Rotational levels of ²⁷Al¹³⁰Te up to J = 80

For the ²Σ⁺ state of ²⁷Al¹³⁰Te, with electron spin ignored, let ρ = r/(2.395 Å) > 0 be the scaled bond length and z = 1 − 1/ρ. At rotational quantum number J, in cm⁻¹,

H_J = 0.1315(−d²/dρ² + J(J + 1)/ρ²) + V, V = 293200z² − 394000z³ − 693000z⁴ − 1623000z⁵ + 29000000z⁶.

The constant B = 0.1315 belongs to the reduced mass 22.341 u. V was fitted to CCSD(T)/def2-TZVPP energies from 2.17 to 2.74 Å (rms error 3 cm⁻¹ about its unrounded minimum) and made to keep a single well outside that range; the rounded numbers define H_J.

Bound the lowest eigenvalue E(J) for J ≤ 80, and the rotational constant B₀ = 0.1315⟨1/ρ²⟩ of the J = 0 state. All claims are about this model, not about experiment.

Bounds, including the coefficients of linear ones, the range of B₀'s percentage change and any figure marked "at least", are rounded outwards (lower ones down, upper ones up). Gaps and percentages come from the printed numbers.

By Sturm's theorem V ≥ 220600(z − 0.00031)² − 0.09 for all z < 1. The right side is Kratzer's potential, 220600/ρ² − 441063.2/ρ + 220463.2. Its 1/ρ² term joins the centrifugal one, leaving a Coulomb problem at any J. With g = 220600/0.1315 = 1677566.54 and n = ½ + √(g + (J + ½)²),

E(J) ≥ 220600·0.99969²·(1 − g/n²) − 0.09.

At J = 0, n = 1295.709168 and E ≥ 170.0; at J = 80, n = 1298.208284 and E ≥ 1017.3. The curve 219000z², also under V and with its own g = 1665399.24, gives a lower bound β on the next level when n is raised by 1.

Trial functions ρ^p exp(−bρ) have rational moments. For J = 0 take p = 1489 and b = 1487, so that (2978 − k)⟨zᵏ⁺¹⟩ = (4 − 2k)⟨zᵏ⟩ + k⟨zᵏ⁻¹⟩ and ⟨z⟩ = 0.00134, ⟨z²⟩ = 0.00033681, ⟨z³⟩ = 9.03×10⁻⁷, ⟨z⁴⟩ = 3.39×10⁻⁷, ⟨z⁵⟩ = 7.58×10⁻¹⁰ and ⟨z⁶⟩ = 5.69×10⁻¹⁰. The kinetic energy is 0.1315·1487²/2977 = 97.672 and ⟨V⟩ = 98.753 − 0.356 − 0.235 − 0.001 + 0.016. The sum ε, rounded up below, is an upper bound, and with the variance σ² Temple's lower bound is ε − σ²/(β − ε).

J | Kratzer's bound | p | b | ε | σ² | β | Temple's bound
0 | 170.0 | 1489 | 1487 | 195.85 | 36.2 | 508.2 | 195.73
20 | 225.1 | 1488.3 | 1486 | 250.94 | 36.3 | 563.2 | 250.82
40 | 385.1 | 1487.1 | 1484 | 410.84 | 36.5 | 722.9 | 410.72
60 | 649.4 | 1484.5 | 1480 | 675.21 | 37.0 | 986.8 | 675.08
80 | 1017.3 | 1482.36 | 1476 | 1043.46 | 37.2 | 1354.1 | 1043.33

At J = 80 the gap between the bounds, relative to the rotational energy 847.6, is 3.1% with Kratzer's curve (200 ms) and 0.015% with Temple's (80 ms, given β). Mixing in the powers ρ^(p−2) to ρ^(p+2) gives [1043.423771, 1043.423821], or 5.9×10⁻⁶% (4 ms, given β, p and b), and with ρ^(p−4) to ρ^(p+4) the gap is 1.2×10⁻⁷% (8 ms). Those nine functions give 195.818338 ≤ E(0) ≤ 195.818339, 250.906803 ≤ E(20) ≤ 250.906804, 410.807021 ≤ E(40) ≤ 410.807022, 675.171449 ≤ E(60) ≤ 675.171450 and 1043.423812 ≤ E(80) ≤ 1043.423813.

H_J is linear in λ = J(J + 1), so E is a minimum of linear functions and concave in λ. It lies above the chord from λ = 0 to 6480, and below the line given by the J = 0 trial function, whose ⟨1/ρ²⟩ is 2974²/(2978·2977). For all 81 values of J at once,

195.818 + 0.130803λ ≤ E(J) ≤ 195.85 + 0.131192λ.

At J = 40 (λ = 1640) this reads 410.33492 ≤ E ≤ 411.00488. The chord loses 0.47 there, against 26 for Kratzer's curve.

B₀ is the slope at λ = 0, so it lies between the slopes of the chords on either side. The operator is just as well defined for the unphysical λ = ±¼. Thirteen functions give E ≥ 195.7855412861 at λ = −¼, E ≤ 195.8183382683 at 0 and E ≥ 195.8511352430 at ¼, so 0.131187898 ≤ B₀ ≤ 0.131187929. Zero-point motion thus changes the rotational constant of ²⁷Al¹³⁰Te by −0.2374% to −0.2373%. Dunham's first-order estimate, with ω = 2√(0.1315·293200) and a₁ = −394000/293200 − 2, is B + 3B²(1 + a₁)/ω = 0.13119039, too high by at least 2.4×10⁻⁶.

Concavity also makes the rigid rotor E(0) + B₀λ an upper bound. Its certified excess, beside the usual centrifugal estimate (0.1315²/293200)λ², is:

J | excess | estimate
20 | [0.010451, 0.010467] | 0.0104037
40 | [0.159468, 0.159522] | 0.158626
60 | [0.79459, 0.79472] | 0.79004
80 | [2.49210, 2.49231] | 2.4765

At J = 80 the estimate is too low by at least 0.015.

Gaps and ratios use the printed bounds unless stated. Intermediate decimals and uncertified values are each rounded from full precision.